Gap between bands 1 and 2 in the continuum model of graphene twisted by 1.25°, with a sublattice mass

Write wave vectors in the basis of two unit moiré reciprocal vectors, the second 60° anticlockwise of the first, so that G has integer entries and K = (1/3, 1/3). In one valley and in meV, layer 1 has 375 σ·p + 15 σz with p = k + G + K, and layer 2 has 375 σ·p − 30 σz with p = k + G − K. Tunnelling from 2 to 1 is T = Σ (100 σ·n) exp(iq·r), over q = (−1/3, −1/3), (2/3, −1/3), (−1/3, 2/3), where n is q's direction turned anticlockwise by 90°. Number the bands in order as …, −1, 1, …, continuing from the bare cones. Bound Δ = min E₂(k) − max E₁(k).

Bounds, including those on ‖W‖ and |k| below, are rounded outwards (lower ones down, upper ones up). Percentages and bounds on Δ come from the printed numbers.

T has two off-diagonal entries, each 100 times a sum of three phases. So W, which is all of H but the kinetic term, has ‖W‖ ≤ 3×100 + 30 = 330.

H has no lowest level, so a truncated matrix A gives no bound by itself. In the window |E| < 220, and for |k| ≤ 0.578, an omitted wave keeps a margin d = 375(|G ± K| − 0.578) − 330 − 220. If every d is positive, the omitted block of H − E has an inverse between ±1/d, even while W is being switched on. So by the Schur complement, with N states kept, bands 1 and 2 lie between levels N/2 + 1 and N/2 + 2 of A − R and the same levels of A + R, where R = Σ W|p⟩⟨p|W/d over the omitted states. A bound counts only if it falls inside the window. Where a coarse search puts the edges:

states | least d | E₁ at Γ, in A | certified | E₂ at Γ, in A | certified
24 | 375(√(7/3) − 0.578) − 550 ≈ −194 | 39.31 | no bound | 135.19 | no bound
48 | 375(√(13/3) − 0.578) − 550 ≈ 14 | 39.23 | not both in the window | 135.02 | not both in the window
108 | 375(√(25/3) − 0.578) − 550 ≈ 316 | 39.258 | [39.257, 39.258] | 135.035 | [135.034, 135.035]

In A, E₁ is too low with 48 states and too high with 24 states, and E₂ is too low with 48 states and too high with 24 states. Threefold rotations leave 1/3 of the zone, a polygon with corners Γ = (0, 0), M′ = (1/2, −1/2), M = (0, 1/2), K′ = (2/3, −1/3) and K = (1/3, 1/3).

k | bare cones | E₁ | E₂
Γ | 217, 217 | [39.2, 39.3] | [135.0, 135.1]
M′ | 108, 108 | [18.7, 18.8] | [160.9, 161.0]
K | 0, 217 | [13.0, 13.1] | [183.8, 183.9]
K′ | 0, 217 | [1.7, 1.8] | [184.8, 184.9]

A is affine in k. On a triangle, the top Ritz value of A + R in the centre's states up to band 1 is convex, and so greatest at a corner. Six triangles give E₁ ≤ 65.0:

corners | top Ritz value there
Γ, M, (1/6, 1/6) | 64.7, 36.7, 29.6
Γ, (1/3, −1/6), K | 64.7, 41.3, 50.0
Γ, M′, (1/3, −1/6) | 65.0, 36.4, 28.0
(1/6, 1/6), M, K | 32.7, 29.0, 21.1
(1/3, −1/6), M′, K′ | 31.1, 28.5, 9.5
(1/3, −1/6), K′, K | 34.0, 23.3, 54.0

For E₂, add to A − R a large multiple of the projector on the centre's states up to band 1. By its rank, the least eigenvalue is still at most the level that bounds E₂. That is concave, and so least at a corner. Six triangles give E₂ ≥ 106.4:

corners | least eigenvalue there
Γ, M, (1/6, 1/6) | 106.6, 141.1, 147.2
Γ, (1/3, −1/6), K | 106.6, 133.8, 148.9
Γ, M′, (1/3, −1/6) | 106.4, 141.1, 148.2
(1/6, 1/6), M, K | 143.9, 149.5, 178.4
(1/3, −1/6), M′, K′ | 144.9, 149.7, 179.5
(1/3, −1/6), K′, K | 140.4, 167.0, 138.9

Conversely, E₁ ≥ 39.25788 at Γ and E₂ ≤ 135.02984 at about (0.003, 0.003), found by the bisection below, so Δ ≤ 95.77196. The slack is the distance to that, as a share of its size. Now bisect the worst cell repeatedly, each half keeping its parent's bound if that is better.

triangles | max E₁ ≤ | min E₂ ≥ | Δ ≥ | slack | time
6 + 6 | 65.0 | 106.4 | 41.4 | 57% | 0.2 s
24 + 24 | 41.8 | 133.7 | 91.9 | 4.0% | 1.1 s
100 + 100 | 39.25797 | 135.02920 | 95.77123 | 0.00076% | 4.6 s

So 95.77123 ≤ Δ ≤ 95.77196 meV. Discarding the cells whose bounds rule them out puts the maximum within 0.002 of Γ and the minimum within 0.006 of (0.003, 0.003), up to symmetry.